Free energy of a spin-1/2 Heisenberg cluster on a ring of 11

Quantum spins a, b, c, d, e, f, g, h, i, j, k of size 1/2 have H = ΣJ S·S′ = a·b + b·c + c·d + d·e + e·f + f·g + g·h + h·i + i·j + j·k − a·k. With ħ and Boltzmann's constant 1, bound F = −T ln Z at T = 1.

Bounds are rounded outwards (lower ones down, upper ones up), and the gaps between them come from the printed numbers.

There are 2¹¹ = 2048 states. With X = S(S + 1) = 3/4, the means mₙ of Hⁿ over them are m₁ = 0, m₂ = ΣJ²XX′/3 = (10×(3/4)² + (3/4)²)/3 = 33/16 and, with no triangles, m₃ = −ΣJ³XX′/6 = −(10×(3/4)² − (3/4)²)/6 = −27/32. Exact integer traces give the next ones as 2937/256, −3645/256, 412905/4096, −1850877/8192.

Adding angular momenta, b·(a + c) ≥ −1, −a·k ≥ −1/4, d·(c + e) ≥ −1, f·(e + g) ≥ −1, h·(g + i) ≥ −1 and j·(i + k) ≥ −1, so H ≥ −21/4. Likewise b·(a + c) ≤ 1/2, −a·k ≤ 3/4, d·(c + e) ≤ 1/2, f·(e + g) ≤ 1/2, h·(g + i) ≤ 1/2 and j·(i + k) ≤ 1/2, so H ≤ 13/4.

Z/2048 is the mean over the spectrum of φ(x) = exp(−x), whose derivatives alternate in sign. A Gauss, Radau or Lobatto rule replaces the spectrum by a few weighted nodes with the same first K moments. It fixes none, one or both of those two ends as nodes, and the others are the roots of an orthogonal polynomial. By Hermite's remainder it overestimates Z if it has a node at −21/4, and otherwise underestimates it.
K = 2: Radau gives (11/158) φ(−21/4) + (147/158) φ(11/28) ≈ 13.27 + 0.63, so F ≥ −10.257.
   Radau gives (169/202) φ(−33/52) + (33/202) φ(13/4) ≈ 1.578 + 0.006, so F ≤ −8.084.
K = 3: Lobatto gives (173/5474) φ(−21/4) + 0.8595 φ(−7/32) + (137/1258) φ(13/4) ≈ 6.023 + 1.070 + 0.004, so F ≥ −9.585.
   Gauss, from the roots of 176x² + 72x − 363, gives 0.4295 φ((−9 − √4074)/44) + 0.5705 φ((−9 + √4074)/44) ≈ 2.248 + 0.164, so F ≤ −8.505.
K = 4: Radau, from the roots of 10960x² − 3728x − 19379, gives 0.010672 φ(−21/4) + 0.53652 φ(−1.1705) + 0.4528 φ(1.511) ≈ 2.034 + 1.730 + 0.100, so F ≥ −8.977.
   Radau, from the roots of 13840x² + 20912x − 18867, gives 0.27496 φ(−2.1462) + 0.6755 φ(0.6352) + 0.04956 φ(13/4) ≈ 2.352 + 0.358 + 0.002, so F ≤ −8.622.
K = 5: Lobatto, from the roots of 12720x² + 9040x − 19567, gives 0.005708 φ(−21/4) + 0.38003 φ(−1.6455) + 0.5792 φ(0.9348) + 0.03502 φ(13/4) ≈ 1.088 + 1.970 + 0.227 + 0.001, so F ≥ −8.815.
   Gauss, from the roots of x³ + 1.1355x² − 5.0980x − 1.4981, gives 0.12983 φ(−2.777) + 0.59563 φ(−0.2807) + 0.27454 φ(1.922) ≈ 2.086 + 0.789 + 0.040, so F ≤ −8.694.
K = 6: Radau, from the roots of x³ + 0.078692x² − 4.7385x + 0.37039, gives 0.002652 φ(−21/4) + 0.2092 φ(−2.254) + 0.5782 φ(0.07837) + 0.2099 φ(2.097) ≈ 0.505 + 1.993 + 0.535 + 0.026, so F ≥ −8.743.
   Radau, from the roots of x³ + 2.5231x² − 3.0013x − 3.3898, gives 0.077733 φ(−3.1355) + 0.4964 φ(−0.7777) + 0.4056 φ(1.390) + 0.02029 φ(13/4) ≈ 1.788 + 1.080 + 0.101 + 0.001, so F ≤ −8.713.

Twenty traces took 3 s. Gaps are relative to −T ln 2048 − F, which is 1.10 at the last row's midpoint, and K = 11 is skipped.
K | F ≥ | F ≤ | gap
6 | −8.743 | −8.713 | 2.7%
7 | −8.7289 | −8.7212 | 0.70%
8 | −8.7245 | −8.7228 | 0.15%
9 | −8.72375 | −8.72340 | 0.032%
10 | −8.723553 | −8.723494 | 0.0054%
12 | −8.7235200 | −8.7235184 | 0.00015%
13 | −8.72351931 | −8.72351907 | 2.2×10⁻⁵%
For the lower bound at K = 6, the bond-by-bond floor −31/4 gives −8.797, and the floor −4.75 from a certified diagonalization gives −8.737.

The susceptibility has χT = tr M²e^(−H/T)/Z, with M = ΣSᶻ. The same rules bound that trace, on the spectrum weighted by M², and it is divided by the opposite bound on Z. The mean of M² over all states is ΣX/3 = 11/4, that of M²H is (2/9)ΣJXX′ = 9/8, and higher powers of H give 347/64, 249/64, 26323/1024, 28759/2048. With K = 12:
T | F ≥ | F ≤ | χT ≥ | χT ≤
4 | −30.765 | −30.764 | 2.463 | 2.464
2 | −15.792 | −15.791 | 2.173 | 2.174
1 | −8.724 | −8.723 | 1.643 | 1.644
1/2 | −5.861 | −5.859 | 0.942 | 0.949
1/4 | −5.09 | −4.99 | 0.30 | 0.78